A four-state model of the dipole moment μ_z of HOMg, bounded by hand

HOMg is linear, in the order H–O–Mg along z. It has O–H = 0.96 Å and O–Mg = 1.78 Å. Take the Coulomb Hamiltonian Ĥ of 7 electrons (14 more are frozen) in 8 orbitals: 6σ² 2π⁴ 7σ¹ of Hartree–Fock (ROHF) in cc-pVDZ, and the 4 virtual combinations closest to the ANO-RCC-MB space. A is the dipole moment μ_z, Σqz over all charges q, about the centre of nuclear charge (in D).

Keep only the ROHF determinant Φ and the normalized parts 6σ² → 9σ² of ĤΦ, 7σ → 8σ of AΦ and 6σ 2π → 3π 9σ of ĤΦ. In that order, rounding defines a finite model. With rows separated by semicolons, the energy above Φ's, in 0.01 Eh, is
H = [0, 15, 0, 9; 15, 179, 0, 8; 0, 0, 31, 0; 9, 8, 0, 139],
and A = 0.85 + 0.1B, with
B = [0, 0, 34, 0; 0, 51, 0, 0; 34, 0, 79, 0; 0, 0, 0, −57].
Enclose ⟨B⟩ in the lowest eigenvector ψ of H, whose eigenvalue is E₀. Bounds are rounded outwards.

The bounds on s² and 2sΔ, and the second proof's energy U, are rounded up before they are used. Widths and the percentage come from the printed numbers.

Without its first row and column, H has Gershgorin discs that start at 179 − 8 = 171, 31 and 139 − 8 = 131. By interlacing, its second eigenvalue is at least β = 31. The discs of B give −57 ≤ B ≤ 113. A trial vector with mean energy U and variance σ² is within an angle of ψ whose sine s obeys s² ≤ σ²/(σ² + (β − U)²). If B has mean b and variance Δ² in it, splitting ψ along and across it gives b − 2sΔ − s²(b + 57) ≤ ⟨B⟩ ≤ b + 2sΔ + s²(113 − b).

Φ itself has U = b = 0, σ² = 15² + 9² = 306 and Δ² = 34² = 1156. So s² ≤ 306/(306 + 31²) ≈ 0.242, 2sΔ ≤ 33.5, and ⟨B⟩ lies in [−48, 61].

First-order perturbation theory gives (1, −15/179, 0/31, −9/139), and 20 times that rounds to v = (20, −2, 0, −1). Then v·v = 405, Hv = (−39, −66, 0, 25) and Bv = (0, −102, 680, 57), so U = −673/405 ≈ −1.6617, σ² = 6502/405 − U² ≈ 13.293, b = 147/405 ≈ 0.363 and Δ² = 476053/405 − b² ≈ 1175. So s² ≤ 13.293/(13.293 + 32.662²) ≈ 0.0124, 2sΔ ≤ 7.64, and ⟨B⟩ lies in [−8, 10].

Correcting each entry but the first by its residual over H_ii − U gives (20, −2 + 69.3/180.7, 0/32.7, −1 − 23.3/140.7), and 5 times that rounds to v = (100, −8, 0, −6). Then v·v = 10100, Hv = (−174, 20, 0, 2) and Bv = (0, −408, 3400, 342), so U = −17572/10100 ≈ −1.7398020, σ² = 30680/10100 − U² ≈ 0.010713, b = 1212/10100 ≈ 0.120 and Δ² = 11843428/10100 − b² ≈ 1173. So s² ≤ 0.010713/(0.010713 + 32.74²) ≈ 1.00×10⁻⁵, 2sΔ ≤ 0.217, and ⟨B⟩ lies in [−0.10, 0.34].

A second proof needs no gap. If H + λB − L is positive, its mean in ψ gives λ⟨B⟩ ≥ L − E₀ ≥ L − U, with U = −1.7398 from the last v. Each L is just under the lowest eigenvalue of H + λB, found numerically, at the best of 12 round λ of each sign. For λ = 0.002 and L = −1.73977 that matrix is [1.73977, 15, 0.068, 9; 15, 180.84177, 0, 8; 0.068, 0, 32.89777, 0; 9, 8, 0, 140.62577]. Eliminating from the last row up, exactly but shown rounded, leaves [1.163773, 14.488003, 0.068; 14.488003, 180.386661, 0; 0.068, 0, 32.89777], then [1.163633, 14.488003; 14.488003, 180.386661], and finally 1.163633 − 14.488003²/180.386661 ≈ 9×10⁻⁶. All pivots are positive, so ⟨B⟩ ≥ (−1.73977 + 1.7398)/0.002 = 0.015.

For λ = −0.002 and L = −1.74028 that matrix is [1.74028, 15, −0.068, 9; 15, 180.63828, 0, 8; −0.068, 0, 32.58228, 0; 9, 8, 0, 140.85428]. Eliminating from the last row up, exactly but shown rounded, leaves [1.165218, 14.488833, −0.068; 14.488833, 180.18391, 0; −0.068, 0, 32.58228], then [1.165076, 14.488833; 14.488833, 180.18391], and finally 1.165076 − 14.488833²/180.18391 ≈ 9×10⁻⁶. All pivots are positive, so ⟨B⟩ ≤ (−1.74028 + 1.7398)/(−0.002) = 0.24.

The second proof's interval is 2.0 times narrower than the first proof's best. Together they put ⟨B⟩ in [0.015, 0.24], and this model's ⟨A⟩ in [0.8515, 0.874] D. Diagonalization (uncertified) gives E₀ = −1.73988, a second eigenvalue of 31.0 against β = 31, and ⟨B⟩ = 0.127, of whose size the width is 177%. With all ²A₁ states of these orbitals, ⟨A⟩ would be 0.52; the bounds cover neither the truncation nor the rounding.